XY network of five spins with a uniform cavity mode

With Pauli matrices X, Y, Z, and no cut-off on the quanta, whose energy is the unit,
H = h + a†a + gV(a + a†), g = 0.5,
h = 0.5(X₁ + X₂ + X₃ + X₄ + X₅) + X₁X₂ + Y₁Y₂ + X₁X₄ + Y₁Y₄ + X₂X₃ + Y₂Y₃ + X₂X₄ + Y₂Y₄ + X₂X₅ + Y₂Y₅ + X₃X₄ + Y₃Y₄ + X₄X₅ + Y₄Y₅,
V = Z₁ + Z₂ + Z₃ + Z₄ + Z₅.
Enclose the lowest energy E.

Bounds are rounded outwards (lower ones down, upper ones up). Gaps come from the printed numbers.

h has the lowest level −6.971. With |A|² = A†A, dropping |a + gV|² leaves h − 0.25V² ≥ −7.247, where
V² = 5 + 2(Z₁Z₂ + Z₁Z₃ + Z₁Z₄ + Z₁Z₅ + Z₂Z₃ + Z₂Z₄ + Z₂Z₅ + Z₃Z₄ + Z₃Z₅ + Z₄Z₅).
The bound ignores the commutators
C = [h, V] = −i(Y₁ + Y₂ + Y₃ + Y₄ + Y₅),
D = [V, C] = −2(X₁ + X₂ + X₃ + X₄ + X₅),
C†C = 5 + 2(Y₁Y₂ + Y₁Y₃ + Y₁Y₄ + Y₁Y₅ + Y₂Y₃ + Y₂Y₄ + Y₂Y₅ + Y₃Y₄ + Y₃Y₅ + Y₄Y₅).

Eigenstates have ⟨[H, Va]⟩ = ⟨(C − V)a − gV²⟩ = 0. Adding cg times this and its adjoint turns the square into |a + g(1 − c)V − gcC|², and leaves h − g²[(1 + c²)V² − c(1 − c)D + c²C†C]. Its lowest level, a lower bound on E for any c, is at least −7.212 at c = 0.1, −7.205 at 0.15, −7.204 at 0.2, −7.212 at 0.25 and −7.232 at 0.3 (near the best of eleven values tried, 9 ms in all). For c = 0.2 the operator is
h − 0.26V² + 0.04D − 0.01C†C = −1.35 + 0.42(X₁ + X₂ + X₃ + X₄ + X₅) + X₁X₂ + X₁X₄ + X₂X₃ + X₂X₄ + X₂X₅ + X₃X₄ + X₄X₅ + 0.98(Y₁Y₂ + Y₁Y₄ + Y₂Y₃ + Y₂Y₄ + Y₂Y₅ + Y₃Y₄ + Y₄Y₅) − 0.52(Z₁Z₂ + Z₁Z₃ + Z₁Z₄ + Z₁Z₅ + Z₂Z₃ + Z₂Z₄ + Z₂Z₅ + Z₃Z₄ + Z₃Z₅ + Z₄Z₅) − 0.02(Y₁Y₃ + Y₁Y₅ + Y₃Y₅).

The adiabatic bound works with the coordinate q = (a + a†)/2 instead. The zero-point energy of an oscillator of frequency κ gives a†a ≥ (1 − κ²)q² − (1 − κ)/2, and what is left can be minimized at each q. The lowest level of h + qV is concave in q, so it lies above its chords, and its slope is at most 5 in size. At q = 0, ±0.4, …, ±3.2 it is at least −6.972, −7.149, −7.504, −8.002, −9.015, −10.341, −12.168, −14.134, −16.118. With κ = 0.3 the worst piece is −6.972 − 0.4425q + 0.91q² − 0.35, at q ≈ 0.243, so E ≥ −7.376. A finer grid gives −7.356 at κ = 0.3, and a coherent state at q = 0.4 gives E ≤ −6.988.

Ritz gives −7.107 with 1 quantum, −7.1281 with 2, −7.13341 with 4 and −7.134156 with 8. From below, E ≥ x if every 32×32 pivot Fₙ = h + n − x − (n + 1)g²VFₙ₊₁⁻¹V is positive, where a completed square shows Fₙ ≥ n/2 for large n. With that and Ritz at 32 quanta, E is in [−7.1341792, −7.1341791] (60 ms). Relative to the shift from h's level (≈ 0.163) the gaps are 69% (square), 43% (commutator) and 136% (adiabatic).

uncertified means | h | V² | D | C†C
lowest level at c = 0 | −6.91 | 1.36 | 1.90 | 1.86
at c = 0.2 | −6.87 | 1.52 | 1.91 | 1.99
Ritz state, with ⟨a†a⟩ ≈ 0.14 | −6.87 | 1.20 | 1.60 | 1.57

As g varies, with the lower bounds on the left:
g | square | commutator (c) | adiabatic (κ) | E | coherent state
0.125 | −6.988 | −6.985 (0.2) | −6.993 (0.96) | [−6.981, −6.980] | −6.971
0.25 | −7.036 | −7.025 (0.2) | −7.055 (0.85) | [−7.009, −7.008] | −6.971
0.375 | −7.119 | −7.093 (0.2) | −7.163 (0.65) | [−7.058, −7.057] | −6.971
0.5 | −7.247 | −7.204 (0.2) | −7.356 (0.3) | [−7.135, −7.134] | −6.988
0.75 | −14.153 | −14.151 (0.01) | −14.639 (0) | [−14.140, −14.139] | −14.138
1 | −25.059 | −25.058 (0.01) | −25.550 (0) | [−25.050, −25.049] | −25.049